Barta's bound for the XXZ model on a 16-site fragment of the kagome lattice

For 16 spins 1/2, H = Σ (−SᵢˣSⱼˣ − SᵢʸSⱼʸ + 2 SᵢᶻSⱼᶻ) over 23 bonds: the path 6–7–…–11, 1–2, 1–3, 2–3, 2–4, 3–5, 4–7, 4–8, 5–9, 5–10, 6–12, 7–12, 8–13, 9–13, 10–14, 11–14, 13–15, 13–16, 15–16. Bound the lowest energy E with total Sᶻ = 0, and the step from E to the lowest energy with Sᶻ = 1.

Bounds are rounded outwards (lower ones down, upper ones up) unless marked “about”, and the stars' minima are rounded down. Errors and the step's range come from the printed bounds.

Every exchange element is −1/2, though the graph has odd loops, so E ≥ min Hψ/ψ for any ψ > 0 on the 12,870 configurations with 8 spins down. If a counts antiparallel bonds, ψ = 1 has Hψ/ψ = 11.5 − 1.5a. As a is at most 16 and averages 23×2×8×8/(16×15) = 184/15, −12.5 ≤ E ≤ −6.900.

Take ψ = tᵃ with t = 1.42. Exchanging an antiparallel bond's spins adds −½t^(the change in a) to the diagonal energy. The worst configuration at each a:
a | configurations | down spins of the worst | Hψ/ψ
16 | 838 | {1,4,5,6,7,9,11,15} | −4.5 − ½(9 + 4t⁻¹ + 3t⁻²) ≥ −11.153
15 | 1412 | {1,3,6,7,8,9,11,15} | −3.5 − ½(3t + 9 + t⁻¹ + 2t⁻²) ≥ −10.979
14 | 1882 | {2,3,6,8,9,11,12,13} | −2.5 − ½(3t² + 2t + 7 + 2t⁻¹) ≥ −11.149
13 | 2164 | {1,3,6,7,8,9,11,13} | −1.5 − ½(t³ + 3t² + 3t + 6) ≥ −11.087
12 | 2052 | {1,2,5,6,9,10,12,15} | −0.5 − ½(t⁴ + 6t² + 3 + t⁻¹ + t⁻²) ≥ −10.683
11 | 1772 | {2,3,5,6,9,10,12,15} | 0.5 − ½(t⁴ + 6t² + t + 2 + t⁻¹) ≥ −9.645
10 | 1212 | {4…10,15} | 1.5 − ½(2t⁴ + 5t² + 2 + t⁻²) ≥ −8.855
9 | 736 | {2,4…10} | 2.5 − ½(2t⁴ + 4t² + t + 2) ≥ −7.309
8 | 472 | {4…11} | 3.5 − ½(4t⁴ + 2t² + 2) ≥ −7.649
7 | 228 | {1,2,3,5,6,9,10,12} | 4.5 − ½(3t⁴ + 4t²) ≥ −5.632
6 | 74 | {4…10,12} | 5.5 − ½(4t⁴ + 2t²) ≥ −4.649
5 | 20 | {4,6,7,8,10,11,12,14} | 6.5 − ½(2t⁴ + t³ + 2t²) ≥ −1.014
4 | 4 | {1…7,12} | 7.5 − ½(t⁴ + 3t³) ≥ 1.172
3 | 4 | {1,2,3,4,6,7,8,12} | 8.5 − ½(3t⁴) ≥ 2.401
So E ≥ −11.153. Raising t worsens the row a = 14, and lowering it a = 16. Numerically, those values of a hold 13% and 50% of the true state's weight.

For comparison, a star of d bonds with Sᶻ = m has its lowest level at −Δ/4 − ½√((d+1)²/4 + (Δ² − 1)m²) if |m| ≤ (d − 1)/2, where Δ = 2 is the zz coupling. Its polarized states, at Δd/4, lie higher. H is half the sum of the stars of 2, 3 and 4 bonds around every site, with the minima −0.5 − ½√(1.5² + 3×0.5²), −0.5 − ½√(2² + 3×1²) and −0.5 − ½√(2.5² + 3×1.5²), so E ≥ ½(−7×1.367 − 4×1.823 − 5×2.303) = −14.188.

The eigenvector certifies −10.25741 ≤ E ≤ −10.25740. Barta's and Rayleigh's bounds, each optimized, with parameters counted after symmetry and errors relative to that upper end:
  tᵃ (1 parameter): −11.152 (8.7%) and −9.967 (2.8%)
  a factor per bond (12 parameters, 0.2 s): −10.854 (5.8%) and −10.176 (0.79%)
  + pairs at distance 2 (23 parameters, 0.2 s): −10.499 (2.4%) and −10.245 (0.12%)
  + all pairs (37 parameters, 0.2 s): −10.394 (1.3%) and −10.2534 (0.039%)
Rayleigh's best t is about 1.717, and at its unrounded value Barta's bound is about −17.8.

With 7 spins down, such functions give [−10.289, −10.0638]. So by them alone the step lies between −10.289 + 10.2534 = −0.0356 and −10.0638 + 10.394 = 0.3302, which doesn't even show its sign. That sector's eigenvector certifies [−10.07087, −10.07086], and the two eigenvectors narrow the difference to [0.18653, 0.18655].